A four-state model of the occupation of 4a″ in H₂AlSH, bounded by hand

H₂AlSH has a symmetric H₂Al–S unit in the yz plane, with z pointing from Al to S, and H′ turned about z by τ from the +y side. It has Al–H = 1.58 Å, Al–S = 2.20 Å, S–H′ = 1.35 Å, ∠HAlS = 118°, ∠AlSH′ = 95° and τ = 0°. Take the Coulomb Hamiltonian Ĥ of 8 electrons (24 more are frozen) in 8 orbitals: 11a′² 12a′² 13a′² 3a″² of Hartree–Fock (RHF) in cc-pVDZ, and the lowest 4 of the 5 virtual combinations closest to the STO-3G space. A is the occupation of 4a″, the number of electrons in that orbital.

Keep only the RHF determinant Φ and the normalized parts 11a′² → 15a′² of ĤΦ, 13a′ 3a″ → 4a″ 14a′ of ĤΦ and 13a′² → 14a′² of ĤΦ. In that order, rounding defines a finite model. With rows separated by semicolons, the energy above Φ's, in 0.01 Eh, is
H = [0, 7, 4, 4; 7, 140, 0, 0; 4, 0, 100, 3; 4, 0, 3, 104],
and A = 0.01B, with
B = [0, 0, 0, 0; 0, 0, 0, 0; 0, 0, 100, 0; 0, 0, 0, 0].
Enclose ⟨B⟩ in the lowest eigenvector ψ of H, whose eigenvalue is E₀. Bounds are rounded outwards.

The bounds on s² and 2sΔ, and the second proof's energy U, are rounded up before they are used. Widths and the percentage come from the printed numbers.

Without its first row and column, H has Gershgorin discs that start at 140, 100 − 3 = 97 and 104 − 3 = 101. By interlacing, its second eigenvalue is at least β = 97. The discs of B give 0 ≤ B ≤ 100. A trial vector with mean energy U and variance σ² is within an angle of ψ whose sine s obeys s² ≤ σ²/(σ² + (β − U)²). If B has mean b and variance Δ² in it, splitting ψ along and across it gives b − 2sΔ − s²(b − 0) ≤ ⟨B⟩ ≤ b + 2sΔ + s²(100 − b).

Φ itself has U = b = 0, σ² = 7² + 4² + 4² = 81 and Δ² = 0. So s² ≤ 81/(81 + 97²) ≈ 0.00854, 2sΔ ≤ 0, and ⟨B⟩ lies in [0.00, 0.86].

First-order perturbation theory gives (1, −7/140, −4/100, −4/104), and 20 times that rounds to v = (20, −1, −1, −1). Then v·v = 403, Hv = (−15, 0, −23, −27) and Bv = (0, 0, −100, 0), so U = −250/403 ≈ −0.62035, σ² = 1483/403 − U² ≈ 3.2951, b = 100/403 ≈ 0.248 and Δ² = 10000/403 − b² ≈ 24.75. So s² ≤ 3.2951/(3.2951 + 97.62²) ≈ 0.000346, 2sΔ ≤ 0.186, and ⟨B⟩ lies in [0.06, 0.47].

Correcting each entry but the first by its residual over H_ii − U gives (20, −1 + 0.6/140.6, −1 + 23.6/100.6, −1 + 27.6/104.6), and 5 times that rounds to v = (100, −5, −4, −4). Then v·v = 10057, Hv = (−67, 0, −12, −28) and Bv = (0, 0, −400, 0), so U = −6540/10057 ≈ −0.650293, σ² = 5417/10057 − U² ≈ 0.11575, b = 1600/10057 ≈ 0.159 and Δ² = 160000/10057 − b² ≈ 15.88. So s² ≤ 0.11575/(0.11575 + 97.65²) ≈ 1.22×10⁻⁵, 2sΔ ≤ 0.0279, and ⟨B⟩ lies in [0.131, 0.189].

A second proof needs no gap. If H + λB − L is positive, its mean in ψ gives λ⟨B⟩ ≥ L − E₀ ≥ L − U, with U = −0.6502 from the last v. Each L is just under the lowest eigenvalue of H + λB, found numerically, at the best of 12 round λ of each sign. For λ = 0.1 and L = −0.6379 that matrix is [0.6379, 7, 4, 4; 7, 140.6379, 0, 0; 4, 0, 110.6379, 3; 4, 0, 3, 104.6379]. Eliminating from the last row up, exactly but shown rounded, leaves [0.48499, 7, 3.88532; 7, 140.6379, 0; 3.88532, 0, 110.55189], then [0.34844, 7; 7, 140.6379], and finally 0.34844 − 7²/140.6379 ≈ 3×10⁻⁵. All pivots are positive, so ⟨B⟩ ≥ (−0.6379 + 0.6502)/0.1 = 0.123.

For λ = −0.1 and L = −0.6679 that matrix is [0.6679, 7, 4, 4; 7, 140.6679, 0, 0; 4, 0, 90.6679, 3; 4, 0, 3, 104.6679]. Eliminating from the last row up, exactly but shown rounded, leaves [0.51504, 7, 3.88535; 7, 140.6679, 0; 3.88535, 0, 90.58191], then [0.34838, 7; 7, 140.6679], and finally 0.34838 − 7²/140.6679 ≈ 4×10⁻⁵. All pivots are positive, so ⟨B⟩ ≤ (−0.6679 + 0.6502)/(−0.1) = 0.177.

The two intervals are about equally wide. Together they put ⟨B⟩ in [0.131, 0.177], and this model's ⟨A⟩ in [0.00131, 0.00177]. Diagonalization (uncertified) gives E₀ = −0.6514, a second eigenvalue of 98.4 against β = 97, and ⟨B⟩ = 0.148, of whose size the width is 31%. With all ¹A′ states of these orbitals, ⟨A⟩ would be 0.006; the bounds cover neither the truncation nor the rounding.